Cluster expansion of a lattice gas on the pyrochlore lattice: how to share the energy among clusters

The infinite pyrochlore lattice has sites (0,0,0), (1,1,0), (1,0,1), (0,1,1), repeated with periods (2,2,0), (2,0,2) and (0,2,2), with metric R² = x² + y² + z². Each site has an occupation n = 0 or 1, and H = Σ V nᵢnⱼ + Σ W nᵢnⱼnₖ − Σ μ nᵢ, counting each pair once, with couplings labelled by symmetry class. W₁ acts on every image of the equilateral triangle (0,0,0), (1,1,0), (1,0,1) (2 per site). W₂ acts on every image of the triangle (−1,−1,0), (0,0,0), (1,0,1) (6 per site).

class | R² | example | pairs per site
1 | 2 | (0,0,0) to (1,1,0) | 3

Bound the ground-state energy per site, E₀, for (V₁, W₁, W₂, μ) = (3, −1, 1, 14), (6, 1, −1, 23) and (5, 1, 1, 9).

With spatial averages θ = ⟨n⟩, P = ⟨nᵢnⱼ⟩ and T = ⟨nᵢnⱼnₖ⟩, the energy per site is E = 3V₁P₁ + 2W₁T₁ + 6W₂T₂ − μθ. If a cluster's energy ε averages to E over its symmetry images, then E₀ ≥ min ε. Equal shares divide each coefficient by the number of such terms in the cluster. Optimized shares, from a linear program, move weight between terms that are congruent under the lattice's symmetries. Consistent marginals also allow differences of congruent products that are not in H, which average to zero too. Every bound is checked exactly on all states. The clusters need not be nested, and a site's letter also stands for its value.

sites | cluster | terms in θ, P₁, T₁, T₂ | states up to symmetry
7 | a (2,1,−1), b (1,2,−1), c (0,0,0), d (1,1,0), e (2,2,0), f (1,0,1), g (0,1,1) | 7, 12, 8, 6 | 26
8 | a (2,1,−1), b (0,0,0), c (1,1,0), d (2,2,0), e (2,−1,1), f (1,0,1), g (0,1,1), k (2,0,2) | 8, 12, 6, 8 | 84
12 | a (1,1,0), b (2,2,0), c (1,0,1), d (0,1,1), e (3,2,1), f (2,3,1), g (2,0,2), k (3,1,2), l (0,2,2), m (1,3,2), o (2,1,3), p (1,2,3) | 12, 18, 4, 24 | 218
13 | a (0,−2,−2), b (−2,0,−2), c (0,−1,−1), d (−1,0,−1), e (−2,−2,0), f (−1,−1,0), g (0,0,0), k (1,1,0), l (2,2,0), m (1,0,1), o (0,1,1), p (2,0,2), r (0,2,2) | 13, 18, 8, 18 | 860

The 7-site cluster can be checked by hand. The table below lists its states up to symmetry, with their sums of the terms in θ, P₁, T₁, T₂, and their energies.
For (3, −1, 1, 14), equal shares for (θ, P₁, T₁, T₂) are (−2, 3/4, −1/4, 1), which gives ε₁ ≥ −8. Adding (1/2)(ab + ae + be + cf + cg + fg) − (1/2)(ad + bd + cd + de + df + dg), which averages to 0, gives ε₁′ ≥ −11/2.
For (6, 1, −1, 23), equal shares are (−23/7, 3/2, 1/4, −1), which gives ε₂ ≥ −143/14. Adding (1/28)(a + b + c + e + f + g) − (3/14)d, which averages to 0, gives ε₂′ ≥ −10.
For (5, 1, 1, 9), equal shares are (−9/7, 5/4, 1/4, 1), which gives ε₃ ≥ −37/14. Adding (9/56)(a + b + c + e + f + g) − (27/28)d, which averages to 0, gives ε₃′ ≥ −9/4.

abcdefg | sums of its terms | 4ε₁ | 4ε₁′ | 28ε₂ | 4ε₂′ | 28ε₃ | 8ε₃′
0000000 | 0, 0, 0, 0 | 0 | 0 | 0 | 0 | 0 | 0
0000001 | 1, 0, 0, 0 | −8 | −8 | −92 | −13 | −36 | −9
0000011 | 2, 1, 0, 0 | −13 | −11 | −142 | −20 | −37 | −8
0000101 | 2, 0, 0, 0 | −16 | −16 | −184 | −26 | −72 | −18
0000111 | 3, 1, 0, 0 | −21 | −19 | −234 | −33 | −73 | −17
0001000 | 1, 0, 0, 0 | −8 | −8 | −92 | −14 | −36 | −18
0001001 | 2, 1, 0, 0 | −13 | −15 | −142 | −21 | −37 | −17
0001011 | 3, 3, 1, 0 | −16 | −18 | −143 | −21 | 4 | −4
0001101 | 3, 2, 0, 1 | −14 | −18 | −220 | −32 | −10 | −8
0001111 | 4, 4, 1, 2 | −13 | −17 | −249 | −36 | 59 | 13
0010011 | 3, 3, 1, 0 | −16 | −10 | −143 | −20 | 4 | 5
0010100 | 2, 0, 0, 0 | −16 | −16 | −184 | −26 | −72 | −18
0010101 | 3, 1, 0, 0 | −21 | −19 | −234 | −33 | −73 | −17
0010111 | 4, 3, 1, 0 | −24 | −18 | −235 | −33 | −32 | −4
0011011 | 4, 6, 4, 0 | −18 | −18 | −88 | −13 | 94 | 23
0011100 | 3, 2, 0, 0 | −18 | −22 | −192 | −28 | −38 | −16
0011101 | 4, 4, 1, 1 | −17 | −21 | −221 | −32 | 31 | 5
0011111 | 5, 7, 4, 2 | −15 | −17 | −194 | −28 | 149 | 40
0100111 | 4, 2, 0, 0 | −26 | −22 | −284 | −40 | −74 | −16
0101111 | 5, 6, 2, 3 | −12 | −16 | −278 | −40 | 128 | 34
0110110 | 4, 2, 0, 0 | −26 | −22 | −284 | −40 | −74 | −16
0110111 | 5, 4, 1, 0 | −29 | −21 | −285 | −40 | −33 | −3
0111110 | 5, 6, 2, 2 | −16 | −20 | −250 | −36 | 100 | 26
0111111 | 6, 9, 5, 4 | −10 | −12 | −251 | −36 | 246 | 69
1110111 | 6, 6, 2, 0 | −32 | −20 | −286 | −40 | 8 | 10
1111111 | 7, 12, 8, 6 | −4 | −4 | −252 | −36 | 392 | 112

For (3, −1, 1, 14), take particles only where y ≡ 1 mod 2 (4-site cell, space group Imma). Its moments (θ, P₁, T₁, T₂) are (1/2, 1/6, 0, 0), so E₀ ≤ −11/2. The table gives a lowest state of each cluster under equal shares, and its lower bounds. Gaps, in brackets, are relative to the ordering energy (a uniformly random configuration’s energy minus this one’s), −17/4 + 11/2 = 5/4. Consistent marginals gain nothing over optimized shares on these clusters.

sites | lowest state | equal | optimized
7 | 1110111 | −8 (200%) | −11/2
8 | 11011011 | −33/4 (220%) | −11/2
12 | 010101111010 | −37/6 (53%) | −11/2
13 | 1100111110011 | −100/13 (175%) | −11/2

So E₀ = −11/2. On 7 sites equal shares pick 1110111, which, averaged over the cluster's symmetries, gives ⟨ad⟩ = 0 but ⟨ab⟩ = 1, although these are congruent.

For (6, 1, −1, 23), take vacancies only at (0,0,0), (3,2,1), (1,3,2), (2,1,3), with periods (4,0,0), (0,4,0), (0,0,4) (16-site cell, space group P4₃32). Its moments are (3/4, 1/2, 1/4, 3/8), so E₀ ≤ −10. Gaps, in brackets, are relative to the ordering energy, −15/2 + 10 = 5/2. Consistent marginals gain nothing over optimized shares on these clusters. An entry “same” repeats the bound to its left.

sites | lowest state | equal | optimized
7 | 1110111 | −143/14 (8.6%) | −10
8 | 11011011 | −51/4 (110%) | −10
12 | 011101010111 | −31/3 (13%) | same
13 | 1101110011111 | −508/39 (121%) | −10

So E₀ = −10. On 7 sites equal shares pick 1110111, which gives ⟨d⟩ = 0 but ⟨a⟩ = 1.

For (5, 1, 1, 9), take particles only where x − y − z ≡ 2 mod 4 (4-site cell, space group R-3m). Its moments are (1/4, 0, 0, 0), so E₀ ≤ −9/4. Gaps, in brackets, are relative to the ordering energy, 1/4 + 9/4 = 5/2. Consistent marginals gain nothing over optimized shares on these clusters.

sites | lowest state | equal | optimized
7 | 0100111 | −37/14 (16%) | −9/4
8 | 00010011 | −27/8 (45%) | −9/4
12 | 000101010001 | −3 (30%) | same
13 | 1100101010011 | −63/13 (104%) | −9/4

So E₀ = −9/4.

The linear programs for the two largest clusters took 0.1 s on 12 sites and 0.3 s on 13 sites.